Anharmonic zero-point energy of SrF₂

In dimensionless normal coordinates q ∈ ℝ³, without rotational and Coriolis terms, model SrF₂ by H = Σωᵢ(pᵢ² + qᵢ²)/2 + V₃ + V₄ + 0.03Σqᵢ⁶, with pᵢ = −i∂ᵢ. In cm⁻¹, ω₁ = 471 (Sr–F stretch), ω₂ = 471 (Sr–F stretch) and ω₃ = 81 (bend), and

V₃ = −15q₁³ − 5.2q₁²q₃ − 50q₁q₂² + 34q₁q₃² − 3.7q₃³,
V₄ = 0.031q₁⁴ − 2.4q₁³q₃ + 4.7q₁²q₂² − 5.3q₁²q₃² + q₂⁴ − 4.8q₂²q₃² + 2.4q₃⁴.

These are the leading terms, rounded, of a fit to B3LYP/def2-TZVPP gradients, and the sextic wall is added by hand. Bound the lowest eigenvalue E. All claims are about this model, not about experiment.

Bounds, including any figure marked "at least", are rounded outwards (lower ones down, upper ones up), and the threshold for t is rounded up. Widths and percentages come from the printed numbers.

The wall is needed. Without it, the potential along q = t(−1, 0, 1) is 276t² − 27.9t³ − 0.469t⁴, negative beyond t = 8.64, so a wave packet moved out there has arbitrarily low energy.

The harmonic ground state has energy 511.5, plus ¾(0.031 + 1 + 2.4) + ¼(4.7 − 5.3 − 4.8) = 1.22325 from V₄ and 0.16875 from the wall. So E ≤ 512.892. At second order, V₃'s mean slopes lower this by 30.5²/942 + 8.15²/162 = 1.398, and its three-quantum states by 1.067 (0.457 from q₁q₃²). The result, 510.427, is no bound.

For polynomials Wᵢ(q), ‖(∂ᵢ + Wᵢ)ψ‖² ≥ 0 says that pᵢ² ≥ ∂ᵢWᵢ − Wᵢ². So E ≥ L if the potential plus Σωᵢ(∂ᵢWᵢ − Wᵢ²)/2 − L is a sum of squares. A semidefinite program finds W and Gram matrices of sizes 13 and 7, which are then made exact and checked. The slack is the distance from L to the best upper bound, 510.428, relative to the 2.46 by which the harmonic state lies above that.

terms in Wᵢ | coefficients | L | slack | time
linear | 7 | 344.6 | 6740% | 100 ms
linear, and qᵢ², qᵢ³ | 12 | 458.2 | 2120% | 70 ms
any quadratic (without qᵢ³) | 17 | 461.4 | 1990% | 100 ms
cubic in qᵢ and one other mode | 30 | 510.24 | 7.6% | 90 ms
any cubic | 33 | 510.24 | 7.6% | 100 ms

Ritz's method gives E ≤ 511.48 with up to 2 quanta (10 states), 510.435 with up to 4 quanta (35 states) and 510.428 with up to 6 quanta (84 states). Up to 14 quanta change none of these digits.

The last certificate's largest terms are

W₁ ≈ 0.998q₁ − 0.058 + 0.053q₃² − 0.036q₂² − 0.032q₁²
W₂ ≈ q₂ − 0.069q₁q₂ − 0.004q₂q₃² + 0.003q₁²q₂ + 0.002q₂³
W₃ ≈ 1.01q₃ + 0.108q₁q₃ − 0.074 − 0.041q₃² − 0.023q₂²q₃

To first order, 34q₁q₃² calls for 2·34/633 = 0.11 as the coefficient of q₁q₃ in W₃; the optimum has 0.11. The dual program is a relaxation: it minimizes the energy over moments of q that obey just these inequalities. The next table gives the fall in L when one Wᵢ alone is kept linear, and uncertified moments for linear W / cubic W / the best Ritz state.

mode | loss | ⟨q⟩ | ⟨q²⟩ | ⟨q⁴⟩
1 (471) | 70 | 0.032 / 0.066 / 0.066 | 0.975 / 0.512 / 0.512 | 37.77 / 0.76 / 0.79
2 (471) | 11 | 0 | 0.592 / 0.503 / 0.502 | 23.73 / 0.72 / 0.76
3 (81) | 1.6 | 0.156 / 0.096 / 0.095 | 1.121 / 0.503 / 0.502 | 33.79 / 0.74 / 0.75

Of the first row's slack, the second row (one-mode terms) removes 69%, and the fourth (those and pairs of modes) 99.89%. For this model of SrF₂, 510.24 ≤ E ≤ 510.428, a width of 0.037% of E. The harmonic value 511.5 is too high by at least 1.0, and the second-order one is not excluded. With the wall raised from 0.03, the same methods give [510.51, 510.78] (width 0.27) at 0.09 and [511.25, 511.95] (width 0.70) at 0.3.

Gaps and ratios use the printed bounds unless stated. Intermediate decimals and uncertified values are each rounded from full precision. The final lower bound is the row 'any cubic', and needs its whole certificate, not just the terms printed.